Weighted clusters for the spin-1 Heisenberg model with single-ion anisotropy on the breathing kagome lattice, J = (1, 0.5), Δ = 1, D = 0.5

Spins 1 sit on the infinite breathing kagome lattice. Its 2D cell has three sites (A1 to A3), and A2(1,−1) is A2 shifted by (1,−1) cells. Each cell's six bonds form two symmetry classes:
class 1, J₁ = 1: A1–A2, A1–A3, A2–A3 (making triangles)
class 2, J₂ = 0.5: A1–A2(1,−1), A1–A3(0,−1), A2–A3(−1,0) (making triangles)
H = Σ J (SˣᵢSˣⱼ + SʸᵢSʸⱼ + Δ SᶻᵢSᶻⱼ) + D Σ (Sᶻᵢ)² counts each bond once, with Δ = 1, D = 0.5 and ħ = 1. Bound the ground-state energy per site, e.

Bounds are rounded outwards (lower ones down, upper ones up). Gaps and percentages come from the printed numbers.

Let t₁, t₂ be the means of ⟨SˣSˣ + SʸSʸ⟩ over each class, z₁, z₂ those of ⟨SᶻSᶻ⟩ over each class and q that of ⟨(Sᶻ)²⟩ over the sites. Then e = t₁ + 0.5 t₂ + z₁ + 0.5 z₂ + 0.5 q. One bond splits by its total Sᶻ, with levels −2, 1, −1, −1, 1, 1 in class 1; −1, 0.5, −0.5, −0.5, 0.5, 0.5 in class 2. (Sᶻ)² is 0 or 1. Term by term, e ≥ −2 − 1 = −3.0000.

Any state bounds e from above. These repeat a unit along the given cell vectors, perhaps with commuting or disjoint gates on top, so that interval arithmetic can evaluate them on the infinite lattice.
optimized unit | repeated by | e ≤
three unentangled spins | (1,0) (0,1) | −0.5208
one 9-site cluster | (1,1) (1,−2) | −0.7343
two 9-site clusters joined by five 3-site gates | (2,−2) (1,2) | −0.7516

For Anderson's cluster bound, spread one cell's total couplings, 3 for t₁, 1.5 for t₂, 3 for z₁, 1.5 for z₂ and 1.5 for q, over the matching terms in a cluster, to make an operator W. Averaged over its symmetry copies, ⟨W⟩ = 3e in the ground state, so e ≥ λ/3 for its lowest eigenvalue λ. The weights can be tuned, and other terms added with weights that cancel over equivalent places, since neither changes that average. These are five of 35 clusters tried with tuned weights, each the best trade-off of bound and simplicity in its size range, except III, picked as a weaker contrast:
I, A1 with its four neighbours: A1, A2, A3, A3(0,−1), A2(1,−1)
II, a class-2 triangle with three of its six neighbours: A1, A3(0,−1), A2(1,−1), A2, A3, A1(0,−1)
III, a hexagon: A1, A2, A3(−1,0), A1(−1,0), A2(0,−1), A3(0,−1)
IV, A1 with two of its four neighbours and four further sites: A1, A2, A3, A2(1,0), A3(−1,0), A1(0,1), A1(−1,1)
V, a class-1 triangle with its six neighbours: A1, A2, A3, A1(0,1), A2(1,0), A3(−1,0), A3(0,−1), A1(−1,1), A2(1,−1)

The table has certified lower bounds on e, with the number of free weights in brackets. The gap is from a row's best bound to the best trial state's energy, relative to 1.0849, that state's depth below the infinite-temperature energy 1/3.
cluster | sites | bonds by class | equal weights | tuned weights | added pair terms | added three-site terms | gap | seconds
I | 5 | 3+3 | −1.0290 | −0.9061 (6) | −0.8890 (8) | −0.8888 (12) | 13% | 0.6
II | 6 | 4+3 | −1.1648 | −0.9058 (15) | −0.8882 (32) | −0.8835 (98) | 12% | 3
III | 6 | 3+3 | −1.9267 | none free | none free | none free | 108% | <0.1
IV | 7 | 3+6 | −1.0516 | −0.8789 (9) | −0.8661 (18) | −0.8625 (52) | 10% | 4
V | 9 | 3+9 | −1.0658 | −0.8614 (3) | −0.8602 (4) | not run | 10% | 11
On V, tuned weights close 65% of the gap from −1.0658 and added pair terms 0.38%. The 5 sites of I beat the 6 of III by 1.0379.

Number the sites of V from 1 to 9. Each row's terms share its weight evenly.
for | terms | equal weight | mean in a ground state of that W | tuned weight
t₁ | 1–2, 1–3, 2–3 | 3 | −0.663 | 3
t₂ | 1–7, 1–9, 2–6, 2–8, 3–4, 3–5 | 1 | −0.071 | 1.2
t₂ | 4–5, 6–8, 7–9 | 0.5 | −1.252 | 0.3
z₁ | 1–2, 1–3, 2–3 | 3 | −0.329 | 3
z₂ | 1–7, 1–9, 2–6, 2–8, 3–4, 3–5 | 1 | −0.002 | 1.33
z₂ | 4–5, 6–8, 7–9 | 0.5 | −0.279 | 0.17
q | 1, 2, 3 | 0.5 | 0.666 | 1.37
q | 4, 5, 6, 7, 8, 9 | 1 | 0.283 | 0.13
Equal weights let t₂ be −1.252 on 4–5 but −0.071 on the equivalent 1–7. Tuning gives these two terms the weights 0.10 and 0.20, and both means become −0.441 in a mixture of the tuned W's lowest states. For total Sᶻ = 0, 1, 2, 3, 4, W's lowest levels are −2.5843, −2.5641, −2.5195, −2.4465, −2.3063, and no other sector goes below the least of them. With these rounded weights, interval Cholesky factorization proves W ≥ −2.5843, so e ≥ −0.8615. The table's −0.8614 comes from a separate certificate, with the weights tuned to seven decimals.

That optimum still tells apart operators that the lattice makes equivalent. Added terms equalize the set below.
added terms | mean beforehand | weight
(Sᶻ₁)²(Sᶻ₇)², (Sᶻ₁)²(Sᶻ₉)², (Sᶻ₂)²(Sᶻ₆)², (Sᶻ₃)²(Sᶻ₄)², (Sᶻ₃)²(Sᶻ₅)², (Sᶻ₂)²(Sᶻ₈)² | 0.378 | 0.122
(Sᶻ₄)²(Sᶻ₅)², (Sᶻ₆)²(Sᶻ₈)², (Sᶻ₇)²(Sᶻ₉)² | 0.327 | −0.122
The eight earlier weights are now 3, 1.1955, 0.3045, 3, 1.3305, 0.1695, 1.3544, 0.1456. With this rounding, W ≥ −2.5805, so e ≥ −0.8602, a gain of 0.0013.

So −0.8602 ≤ e ≤ −0.7516, which is 0.2308 to 0.3394 below the unentangled state's −0.5208. Diagonalizing 9 sites with periods (1,1) (1,−2) gives an uncertified −0.8409.
uncertified mean | optimum of cluster V | best trial state | difference × coefficient in e
t₁ | −0.5907 | −0.5764 | 0.0143
t₂ | −0.4406 | −0.3728 | 0.0339
z₁ | −0.2680 | −0.2207 | 0.0473
z₂ | −0.1801 | −0.1050 | 0.0376
q | 0.6178 | 0.5688 | −0.0245
The last column adds up to 0.1086, which is cluster V's gap.

Retuning cluster IV, without added terms, at other values of D gives these bounds, beside some of its uncertified means:
D | e ≥ | q
−0.1 | −1.2670 | 0.67
0.1 | −1.1337 | 0.66
0.3 | −1.0037 | 0.64
0.7 | −0.7632 | 0.56
0.9 | −0.6638 | 0.30
1.3 | −0.5688 | 0.20
Used as a trial state at another D, the original ground state has energy e + (q)(D − 0.5), which can't be below that row's bound. Since e ≤ −0.7516, D = 1.3 gives q ≥ (−0.5688 + 0.7516)/0.8 ≥ 0.228 and D = −0.1 gives q ≤ (−1.2670 + 0.7516)/(−0.6) ≤ 0.859.